The best shape of cluster for the Emery model on the CuO₂ plane

Spin-½ holes move on an infinite two-dimensional lattice with sites A, B and C in each cell. A is copper, and the rest oxygen. Each cell's bonds, with the far end's cell offset in brackets, are of two types:
  α (Cu–O): A–B, A–C, B–A(1,0), C–A(0,1), with t = 1
  β (O–O): B–C, B–C(1,0), C–B(0,1), B–C(1,−1), with t = 0.5
Coordination numbers are 4 for A, and 6 for B and C.

  H = −Σ_bonds t T_ij + Σ_sites [U d_i + ε n_i],

with T_ij = Σ_σ (c†_iσ c_jσ + h.c.), n_i = n_i↑ + n_i↓ and d_i = n_i↑ n_i↓. Here U = 8, ε = 0 on A; U = 0, ε = 3 on B and C. There are n = 1/3 holes per site, or 1 per cell, and e is the ground-state energy per site.

Which of these clusters of five sites gives the highest lower bound on e? Sites are named by position, so B10 is site B of cell (1,0).
  (a) A00 B00 B01 C01 C10
  (b) A00 B00 B01 B10 C10
  (c) B02 C10 A11 C11 B12
  (d) A01 B01 A11 B11 C20
  (e) A02 B02 C10 A11 C11
  (f) A01 B01 C01 C10 C11
  (g) A00 B00 C00 A01 B01
  (h) A01 B01 C10 A11 C11
  (i) B01 C10 A11 B11 C11

Bounds are rounded outwards (lower ones down, upper ones up). Gaps come from the printed numbers.

Averaging a ground state over the lattice's symmetries keeps its energy and gives equivalent terms equal means. The equivalent sites are B ~ C. So if a cluster operator h has the same total coefficient, for each type of term, as one cell of H − μ Σ n_i, then 3e − μ = ⟨h⟩, which is at least the lowest level λ of h over all sectors of particle number and Sᶻ. Each bound has its own best μ, and a cluster's means refer to a mixture of the lowest states of h with the right density. A cell has four α bonds and four β bonds, so with the sites numbered as listed, equal weights are:
cluster | bonds | shape | weight of a bond (α, β) | of a site (A, B)
(a) | α 12, β 25 34 35 | path | 4, 4/3 | 1, 1/2
(b) | α 12, β 25 35 45 | tree | 4, 4/3 | 1, 1/2
(c) | α 23 34, β 14 45 | tree | 2, 2 | 1, 1/2
(d) | α 12 23 34, β 45 | path | 4/3, 4 | 1/2, 2/3
(e) | α 12 34 45, β 25 | path | 4/3, 4 | 1/2, 2/3
(f) | α 12 13, β 23 24 25 | triangle, two dangling sites | 2, 4/3 | 1, 1/2
(g) | α 12 13 34 45, β 23 35 | two triangles | 1, 2 | 1/2, 2/3
(h) | α 12 24 34 45, β 23 25 | two triangles, one dangling site | 1, 2 | 1/2, 2/3
(i) | α 13 23 34 35, β 12 15 24 45 | four triangles | 1, 1 | 1, 1/2

Upper bounds come from trial states. Uncorrelated sites, filled at random so as to minimize just the on-site terms, have energy 0. A Hartree–Fock state in a doubled cell (local spins up to 0.33, hardly any net spin) gives e ≤ −0.4440. Separate strips holding 13/16 of the bonds, in matrix-product states of bond dimension 50, give e ≤ −0.3971. A gap is the distance from a lower bound to −0.4440, relative to the energy 0.4440 gained over the uncorrelated sites.

Each bound is at its best μ. N lists the particle numbers in one optimal mixture, with uncertified probabilities.
cluster | equal weights | optimized weights | gap | N | seconds
(a) | −1.3501 | −0.7681 | 73% | 1 (0.59), 2 (0.41) | 0.1
(b) | −1.3518 | −0.7634 | 72% | 1 (0.59), 2 (0.41) | 0.1
(c) | −0.9060 | −0.7197 | 62% | 1 (0.56), 2 (0.44) | 0.1
(d) | −0.7634 | −0.7023 | 58% | 1 (0.24), 2 (0.76) | 0.1
(e) | −0.7998 | −0.7189 | 62% | 1 (0.22), 2 (0.78) | 0.1
(f) | −1.0198 | −0.7143 | 61% | 1 (0.559), 2 (0.438), others (0.003) | 0.1
(g) | −0.7702 | −0.6996 | 58% | 1 (0.24), 2 (0.76) | 0.1
(h) | −0.7937 | −0.6990 | 57% | 1 (0.24), 2 (0.76) | 0.1
(i) | −0.6985 | −0.6985 | 57% | 1 (0.53), 2 (0.47) | <0.1

Cluster (i) is best either way. Reweighting helps (b) most, by 0.5884.

The weights of (a), at μ = −1.92, round to
  h = −4 T_12 − 1.22 T_25 − 0.15 T_34 − 0.63 T_35 + 8 d_1 + 7.57 n_2 + 0.64 n_3 + 0.13 n_4 + 1.5 n_5 + 1.92 n_1.
With 0, 1, 2, … holes the lowest levels are about 0.00, −0.383, −0.385, −0.28, −0.06, 0.48, 1.78, 3.85, 7.51, 18.56, 31.52. The proved minimum gives e ≥ [−0.3855 − 1.92]/3 = −0.7685. A separate certificate, not shown, has less rounded coefficients, and its own minimum over all particle numbers gives −0.7681.

For (i) the weights, at μ = −1.37, round to
  h = −4(T_13 + T_23 + T_34 + T_35)/4 − 2(T_12 + T_15 + T_24 + T_45)/4 + 8 d_3 + 8.74(n_1 + n_2 + n_4 + n_5)/4 + 1.37 n_3.
The levels are about 0.00, −0.725, −0.726, 1.46, 3.64, 5.83, 8.01, 11.20, 14.38, 18.39, 28.22. The proved minimum gives e ≥ [−0.7264 − 1.37]/3 = −0.6988. A separate certificate with less rounded coefficients gives −0.6985.

The gap 0.2545 of (i) splits among the terms of H by the difference of their uncertified means:
term | coefficient per site | mean in the bound | in the best trial state | part of the gap
T_ij on α bonds | −4/3 | 0.6713 | 0.4884 | 0.244
T_ij on β bonds | −2/3 | 0.4693 | 0.1978 | 0.181
d_i on A | 8/3 | 0.0151 | 0.0078 | −0.019
n_i on B and C | 2 | 0.2347 | 0.1591 | −0.151

Two shapes can share H, each adding its own λ. Pairing (i) with (h) gives −0.6982 and with (g) −0.6982, and pairing it with (a), (b), (c), (d), (e) or (f) gains nothing at this precision.

Result: −0.6982 ≤ e ≤ −0.4440, a gap of 57%. The lower bound comes from pairing (i) with (h), by a separate certificate that is not shown.

With U set to zero, the optimized bounds become (a) −0.7908, (b) −0.7908, (c) −0.7908, (d) −0.7908, (e) −0.7908, (f) −0.7908, (g) −0.7908, (h) −0.7908 and (i) −0.7908, so now (a), (b), (c), (d), (e), (f), (g), (h) and (i) tie for best.